A donor in a parabolic dot and a magnetic field

The confinement has ω_x = 1, ω_y = 1 and ω_z = 1, and B = 0.25 lies along z. In effective atomic units and without spin, H = ½(p + A)² + ½x² + ½y² + ½z² − 1/r, with A = (−0.125y, 0.125x, 0). Enclose E, the lowest level with L_z = m = −1 and even parity under z → −z, in the 3D continuum.

Bounds, including intermediate ones, are rounded outwards (lower ones down, upper ones up), and each ε up to which W ≥ 0 is proved is rounded down. Gaps and percentages come from the printed numbers.

In this sector H = H₀ − 1/r with H₀ = ½p² + (65/128)ρ² + ½z² − 0.125, where ρ² = x² + y². Its transverse frequency is 1.008. Its spectrum in the sector starts at E₀ = 2·1.008 + 0.5·1 − 0.125 ≈ 2.391.

Dropping the harmonic terms leaves the Coulomb level n = 2, so E ≥ −1/8 − 0.125. By the diamagnetic inequality, 0.265(p + A)² − 1/r ≥ −0.5/0.53. The rest of H is at least 1.6601, so E ≥ 0.7167. The tangent (65/128)ρ² ≥ 0.944 − 0.43875/ρ² turns |m| = 1 into 0.35 and n into 1.35, so dropping the well in z, E ≥ 0.5446. Giving 0.14p² to the attraction puts its level n = 2 at −0.125/0.28. Then H₀ − 0.14p² starts at 2.5156·√0.72 − 0.125 ≥ 2.0095. Together, E ≥ 1.5630. From above, the trial function r e^(−λr) with nℓ = 2p has ⟨H⟩ = 0.5λ² − 0.5λ − 0.125 + (243/64)/λ², and λ = 1.8 gives E ≤ 1.7669.

To prove E ≥ ε, show that H − ε has no negative eigenvalue. For a share t of the kinetic energy, write H − ε = [t(p² + λ²)/2 − 1/r] + W. The bracket is diagonal in the Sturmians, which are Coulomb functions with the common exponent λ and ⟨1/r⟩ = 1. Its entries are tλn − 1, with n = radial nodes + ℓ + 1, so only the first few are negative. If W ≥ 0, then W ≥ WP(PWP)⁻¹PW for any projector P (Aronszajn), and with P on a few Sturmians that leaves a finite matrix. For one function φ, with w = ⟨s, Wφ⟩ on each Sturmian s, the determinant changes sign, so that one negative eigenvalue is lifted, if ⟨φ, Wφ⟩ + Σw²/(tλn − 1) < 0. Sturmians left out of a table have w = 0.

Take t = 0.2122, λ = 2.2 and ε = 1.5942. Then H₀ − 0.1061p² starts at 2.51556·√0.7878 − 0.125 ≥ 2.10776. That is at least ε + tλ²/2 = 2.107724, so W ≥ 0. For the single Sturmian φ with nℓ = 2p,
  Wφ = [3.46632/r − 4.1392 + (65/128)ρ² + ½z²]φ.
The table has each operator's element between s and φ at λ = 1. By scaling, w is their sum with the weights −4.1392/2.2 ≈ −1.88145, 0.5078125/2.2³ ≈ 0.0476909 and 0.5/2.2³ ≈ 0.0469572, plus 3.46632 for s = φ.
s (nℓ) | overlap | ρ² | z² | w | tλn − 1 | w²/(tλn − 1)
2p | 2 | 12 | 3 | 0.4166 | −0.06632 | −2.617
3p | −1 | −18 | −9/2 | 0.8117 | 0.40052 | 1.645
4p | 0 | 18√10/5 | 9√10/10 | 0.6766 | 0.86736 | 0.5278
4f | 0 | −8√15/5 | 8√15/5 | −0.004547 | 0.86736 | 2.4e-5
5p | 0 | −6√5/5 | −3√5/10 | −0.1595 | 1.3342 | 0.01907
5f | 0 | 2√30/5 | −2√30/5 | 0.001607 | 1.3342 | 1.9e-6
The last column and ⟨φ, Wφ⟩ = 0.4166 add up to −0.0085 < 0. That lifts the bracket's only negative entry, so E ≥ 1.5942.

Now P takes all Sturmians with n ≤ N. The upper bound is Rayleigh–Ritz's in the same shells, with its own λ, and both are checked in interval arithmetic.
N | functions | λ | t | lower | upper | gap/binding | seconds, given λ
2 | 1 | 2.1 | 0.2247 | 1.594 | 1.77 | 0.22 | 0.01
3 | 2 | 2.8 | 0.1521 | 1.5951 | 1.633 | 0.048 | 0.02
4 | 4 | 2.3 | 0.1997 | 1.5970 | 1.611 | 0.018 | 0.01
6 | 9 | 2.3 | 0.1997 | 1.597204 | 1.59799 | 9.9e-4 | 0.02
8 | 16 | 3 | 0.1367 | 1.597159 | 1.597284 | 1.6e-4 | 0.02
11 | 30 | 4 | 0.08543 | 1.5972524 | 1.59725753 | 6.5e-6 | 0.03
15 | 56 | 5 | 0.057 | 1.5972569468 | 1.5972569568 | 1.3e-8 | 0.01
λ and t are only roughly tuned in each row, so a row can do worse than an earlier bound. With E₀ ≈ 2.39056443707, the binding energy obeys 0.7933074802 ≤ E₀ − E ≤ 0.7933074903, and relative gaps use its lower end. The earlier lower bounds fall short of the best upper one by 233% (free atom), 111% (diamagnetic inequality), 133% (tangent), 4.3% (shared kinetic energy) and 0.39% (one-function projection). For a host like GaAs (mass 0.067, permittivity 12.5) the energy unit is 11.7 meV, so this level lies about 9.28 meV below E₀ at 1.69 T.

Keeping only the lowest angular momenta, at N = 8 and the same λ, with t searched afresh:
max ℓ | its weight in ψ at N = 15 (uncertified) | lower | upper
1 | 0.9999964 | 1.597159 | 1.597292
3 | 3.5e-6 | 1.597159 | 1.597284
5 | 1.3e-11 | 1.597159 | 1.597284

At N = 8 and λ = 3, a small t leaves more Sturmians with tλn < 1, and a large t makes W ≥ 0 fail sooner:
t | 1/(tλ) | W ≥ 0 is proved up to ε = | lower
0.01 | 33.3 | 2.3329 | none found
0.03 | 11.1 | 2.2175 | none found
0.08 | 4.17 | 1.9278 | 1.5951
0.1367 | 2.44 | 1.597159 | 1.597159
0.27 | 1.23 | 0.8092 | 0.809

The best Ritz function's moments (uncertified), with the first trial's in brackets, are ⟨1/r⟩ ≈ 0.835 (0.900), ⟨ρ²⟩ ≈ 1.69 (1.85) and ⟨z²⟩ ≈ 0.425 (0.463).

Other levels, bounded the same way:
sector | level | lower | upper | level − E ≥ | ≤
m = 0, even in z | 1 | 0.18461 | 0.18474 | −1.41265 | −1.41251
m = 0, odd in z | 1 | 1.71563 | 1.71564 | 0.11837 | 0.11839
m = −1, odd in z | 1 | 2.77145 | 2.77147 | 1.17419 | 1.17422

Varying a factor on the confining frequencies:
factor | E₀ | binding at least | at most
0.3 | 0.675 | 0.46679 | 0.46680
0.7 | 1.647 | 0.67269 | 0.67270
1 | 2.391 | 0.79330 | 0.79331
1.4 | 3.386 | 0.92971 | 0.92973